Temple's bound by hand for the lowest S level of charges −3, −1, +13 with masses 4, 1, 36

Particles 1, 2 and 3 have charges −3, −1, +13 and masses 4, 1, 36, and move in continuous space. With ħ = 1,
H = p₁²/8 + p₂²/2 + p₃²/72 − 39/r₁ − 13/r₂ + 3/r₁₂,
where r₁ and r₂ are measured from particle 3 and p₃ = −p₁ − p₂.
The S sector has L = 0 and even parity. Its continuum starts at E∞ = −2737.8, the 1s energy of the pair (1, 3), whose reduced mass is 3.6. Enclose its lowest level E₁ with a single exponential, relative to the binding energy B = E∞ − E₁.

Bounds are rounded outwards (lower ones down, upper ones up). Gaps and the final percentages come from the printed numbers.

Removing the recoil. Particle 3's kinetic energy and a share of particle 1's attraction form a hydrogenic problem, so p₃²/72 − 3.9/r₁ ≥ −36 × 3.9²/2. That leaves an atom with a fixed centre:
H ≥ H′ = p₁²/8 + p₂²/2 − 35.1/r₁ − 13/r₂ + 3/r₁₂ − 273.78

The next level. Removing the positive term 3/r₁₂ lowers the first levels to −2822.3 (1s1s), −2758.92… (1s2s) and −2747.18… (1s3s). On 1s1s and 1s2s, r₁₂ has the matrix D ≈ [0.11604, −0.042841; −0.042841, 0.46170], and by Cauchy–Schwarz 1/r₁₂ is at least the operator that is D⁻¹ on them and 0 elsewhere (Bazley's projection). Adding 3D⁻¹ to their energies gives [−2795.53, 2.48; 2.48, −2752.19], with eigenvalues −2795.67 and −2752.05. 1s3s and the higher states stay put, so, rounding down, E₂ ≥ −2752.1. With no level in between, (H − E₁)(H + 2752.1) ≥ 0, which is Temple's E₁ ≥ ⟨H⟩ − σ²/(−2752.1 − ⟨H⟩) for a state with ⟨H⟩ < −2752.1 and variance σ².

An uncorrelated function. Take φ = exp(−140.5r₁ − 9.5r₂), with θᵢ the angle at particle i:
Hφ/φ ≈ −2788.080 + 1/(36r₁) − 233/(72r₂) + 3/r₁₂ − 37.076 cos θ₃.
Here ⟨1/r₁⟩ = 140.5, ⟨1/r₂⟩ = 9.5, ⟨1/r₁₂⟩ ≈ 9.4262 and ⟨cos θ₃⟩ = 0, so ⟨H⟩ ≈ −2788.080 + 3.903 − 30.743 + 28.279 = −2786.641, which rounds up to −2786.64. Also ⟨1/r₁₂²⟩ ≈ 173.98, ⟨1/r₁²⟩ = 39480.5, ⟨1/(r₁r₁₂)⟩ ≈ 1329.4, ⟨1/r₂²⟩ = 180.5, ⟨1/(r₂r₁₂)⟩ ≈ 163.71, ⟨cos² θ₃⟩ = 1/3 and ⟨cos θ₃/r₁₂⟩ ≈ 0.52787. The covariances of 1/r₁, 1/r₂, 1/r₁₂ and cos θ₃ are
[19700, 0, 5.02, 0; 0, 90.3, 74.2, 0; 5.02, 74.2, 85.1, 0.528; 0, 0, 0.528, 0.333].
Weighted by the coefficients in Hφ/φ, the diagonal gives 15 + 946 + 766 + 458 and the cross terms −1557, so σ² ≈ 628. Subtracting 628/34.54 gives −2804.83 ≤ E₁ ≤ −2786.64.

A correlated function. Take φ = exp(−140.5r₁ − 9r₂ − 0.6r₁₂):
Hφ/φ ≈ −2783.5514 + 1/(36r₁) − 3.75/r₂ + 3.75/r₁₂ − 21.075 cos θ₁ − 5.4 cos θ₂ − 35.125 cos θ₃.
Here ⟨1/r₁⟩ ≈ 140.54, ⟨1/r₂⟩ ≈ 9.5952, ⟨1/r₁₂⟩ ≈ 9.5287, ⟨cos θ₁⟩ ≈ 0.063550, ⟨cos θ₂⟩ ≈ 0.99208 and ⟨cos θ₃⟩ ≈ 0.0042367, so ⟨H⟩ ≈ −2783.5514 + 3.9039 − 35.9820 + 35.7326 − 1.3393 − 5.3572 − 0.1488 = −2786.7422, which rounds up to −2786.74. The covariances of 1/r₁, 1/r₂, 1/r₁₂, cos θ₁, cos θ₂ and cos θ₃ are
[19747, 0.32280, 4.8420, −2.9592, 0.53800, −0.19728; 0.32280, 91.818, 75.589, 0.53800, −0.20923, −8.9349e-4; 4.8420, 75.589, 87.171, −0.012903, −0.20144, 0.53800; −2.9592, 0.53800, −0.012903, 0.33252, −0.0014337, −0.32879; 0.53800, −0.20923, −0.20144, −0.0014337, 0.0015490, −0.0014892; −0.19728, −8.9349e-4, 0.53800, −0.32879, −0.0014892, 0.33340].
Weighted by the coefficients in Hφ/φ, the diagonal gives 15.24 + 1291.19 + 1225.84 + 147.69 + 0.05 + 411.34 and the cross terms −2664.18, so σ² ≈ 427.2. Subtracting 427.2/34.64 gives −2799.08 ≤ E₁ ≤ −2786.74.

For scale, a separate calculation with 111 Hylleraas terms gives −2786.8005 ≤ E₁ ≤ −2786.7979, whose upper end gives B ≈ 49.0. These are several choices of exp(−αr₁ − βr₂ + γr₁₂), some tuned on a coarse grid:
choice | α, β, γ | E₁ ≤ | σ² | E₁ ≥ | gap/B
hydrogenic | 140.4, 12.6486…, 0 | −2782.567 | 1868.6 | −2843.9 | 1.3
tuned for ⟨H⟩ at γ = 0 | 140.5, 10, 0 | −2786.66 | 645.5 | −2805.34 | 0.38
tuned for Temple at γ = 0 | 140.5, 9.5, 0 | −2786.64 | 628 | −2804.83 | 0.37
tuned for ⟨H⟩ | 140.5, 9.5, −0.4 | −2786.74 | 450.4 | −2799.75 | 0.27
tuned for Temple | 140.5, 9, −0.6 | −2786.74 | 427.2 | −2799.08 | 0.25
exact cusps | 140.4, 12.6486…, 2.4 | −2785.17 | 5880 | −2963 | 3.6

One more term, ψ = (1 + t f) exp(−140.5r₁ − 9r₂ − 0.6r₁₂), with t chosen for the lower bound:
f | t | E₁ ≤ | σ² | E₁ ≥ | gap/B
r₁₂² | −0.53 | −2786.76 | 409.5 | −2798.58 | 0.24
r₁r₂ cos θ₃ | 1.4 | −2786.75 | 392.7 | −2798.09 | 0.23
r₁r₂ | 0.51 | −2786.74 | 414 | −2798.70 | 0.24
r₁ | 0.11 | −2786.74 | 407.1 | −2798.50 | 0.24
r₂² | 11 | −2782.25 | 403.41 | −2795.64 | 0.27
The table leaves out f = r₁₂, (r₁ − r₂)², r₂ and (r₁₂ − r₂), each of which removes under 3% of the lower bound's error. For f = r₂², in Lehmann's form, E₁ ≥ −2752.1 + ‖(H + 2752.1)ψ‖²/⟨ψ|H + 2752.1|ψ⟩ ≈ −2752.1 − (1627.2 + 73.696t + 1.9541t²)/(34.642 + 2.1955t + 0.021800t²), which at t = 11 is at least −2795.64.

Measured from −2786.7979, that function's upper bound is 9.3% of B higher and its lower bound 18% lower, against 72% without repulsion. Bazley's small matrix itself gives E₁ ≥ −2795.7, which is 18% lower.